An undecomino in the magnetic field B = 2

· ■ ■ · ·
■ ■ ■ ■ ·
■ ■ ■ ■ ■

These unit squares have the origin at the picture's lower left corner. Bound the lowest eigenvalue λ₁ of the continuum (−i∇ − A)², with curl A = B and hard walls.

Bounds, including that on |A|, are rounded outwards (lower ones down, upper ones up). Percentages come from the printed bounds.

The flux is 2×11/2π = 3.50 quanta. Take A = B(−0.6y + 0.7, 0.4x − 1).

hull corner | A/B | squared
(0, 0) | (0.7, −1) | 1.49
(5, 0) | (0.7, 1) | 1.49
(5, 1) | (0.1, 1) | 1.01
(3, 3) | (−1.1, 0.2) | 1.25
(1, 3) | (−1.1, −0.6) | 1.57
(0, 2) | (−0.5, −1) | 1.25

So |A| ≤ 1.26B, and by the triangle inequality no √λₙ moves faster than 1.26 per unit of B. If the bound so carried for level n exceeds Ritz value n − 1, Lehmann–Goerisch restores tight lower bounds below n. Each step thus spends at least one level. At B = 0, where Lehmann–Goerisch starts the chain from Liu's bound on a higher level, 2.2817 ≤ λ₁ ≤ 2.2819. Each row carries one bound to the next field, checks it against the Ritz value below it, and encloses λ₁ there.

at the old B | new B | carried bound | Ritz | λ₁
λ₂₆ ≥ 39.05 | 0.1 | (√39.05 − 0.126)² ≥ 37.49 | λ₂₅ ≤ 36.53 | 2.283 to 2.284
λ₂₄ ≥ 35.55 | 0.16 | (√35.55 − 0.0756)² ≥ 34.65 | λ₂₃ ≤ 34.09 | 2.285 to 2.286
λ₂₃ ≥ 33.82 | 0.24 | (√33.82 − 0.1008)² ≥ 32.65 | λ₂₂ ≤ 32.06 | 2.289 to 2.290
λ₂₂ ≥ 31.79 | 0.32 | (√31.79 − 0.1008)² ≥ 30.66 | λ₂₁ ≤ 30.14 | 2.295 to 2.296
λ₂₀ ≥ 29.79 | 0.4 | (√29.79 − 0.1008)² ≥ 28.69 | λ₁₉ ≤ 28.28 | 2.303 to 2.304
λ₁₉ ≥ 28.14 | 0.44 | (√28.14 − 0.0504)² ≥ 27.60 | λ₁₈ ≤ 27.42 | 2.308 to 2.309
λ₁₈ ≥ 27.22 | 0.5 | (√27.22 − 0.0756)² ≥ 26.43 | λ₁₇ ≤ 26.16 | 2.316 to 2.317
λ₁₇ ≥ 26.01 | 0.6 | (√26.01 − 0.126)² ≥ 24.74 | λ₁₆ ≤ 24.32 | 2.331 to 2.332
λ₁₆ ≥ 24.19 | 0.66 | (√24.19 − 0.0756)² ≥ 23.45 | λ₁₅ ≤ 23.26 | 2.341 to 2.342
λ₁₅ ≥ 23.05 | 0.74 | (√23.05 − 0.1008)² ≥ 22.09 | λ₁₄ ≤ 21.85 | 2.356 to 2.358
λ₁₄ ≥ 21.67 | 0.84 | (√21.67 − 0.126)² ≥ 20.51 | λ₁₃ ≤ 20.41 | 2.378 to 2.379
λ₁₃ ≥ 20.32 | 0.9 | (√20.32 − 0.0756)² ≥ 19.64 | λ₁₂ ≤ 19.42 | 2.392 to 2.393
λ₁₂ ≥ 19.34 | 1.08 | (√19.34 − 0.2268)² ≥ 17.39 | λ₁₁ ≤ 17.18 | 2.440 to 2.442
λ₁₁ ≥ 17.15 | 1.16 | (√17.15 − 0.1008)² ≥ 16.32 | λ₁₀ ≤ 16.23 | 2.464 to 2.466
λ₁₀ ≥ 16.14 | 1.32 | (√16.14 − 0.2016)² ≥ 14.56 | λ₉ ≤ 14.43 | 2.518 to 2.519
λ₉ ≥ 14.37 | 1.4 | (√14.37 − 0.1008)² ≥ 13.61 | λ₈ ≤ 13.37 | 2.547 to 2.548
λ₈ ≥ 13.34 | 1.48 | (√13.34 − 0.1008)² ≥ 12.61 | λ₇ ≤ 12.38 | 2.577 to 2.579
λ₇ ≥ 12.34 | 1.62 | (√12.34 − 0.1764)² ≥ 11.13 | λ₆ ≤ 10.98 | 2.635 to 2.636
λ₆ ≥ 10.93 | 1.78 | (√10.93 − 0.2016)² ≥ 9.637 | λ₅ ≤ 9.409 | 2.706 to 2.707
λ₅ ≥ 9.369 | 1.96 | (√9.369 − 0.2268)² ≥ 8.032 | λ₄ ≤ 7.928 | 2.793 to 2.794
λ₄ ≥ 7.907 | 2 | (√7.907 − 0.0504)² ≥ 7.626 | λ₃ ≤ 5.918 | 2.81382 to 2.81410

After 21 steps with 1381 quintic functions (6.2 s), 2.81382 ≤ λ₁ ≤ 2.81410, a width of 0.053% of the magnetic shift, which is about 2.81410 − 2.2817 = 0.5324. Also 4.285 ≤ λ₂ ≤ 4.287 and 5.916 ≤ λ₃ ≤ 5.918. The Landau bound λ₁ ≥ B reaches 71% of λ₁, and the diamagnetic bound, which is the field-free 2.2817, reaches 81%. Uncertified, the field-free state has the position covariance C ≈ [0.406, −0.007; −0.007, 0.252], so its shift B² det C/tr C ≈ 0.622 in the best linear gauge is 1.17 times the true one.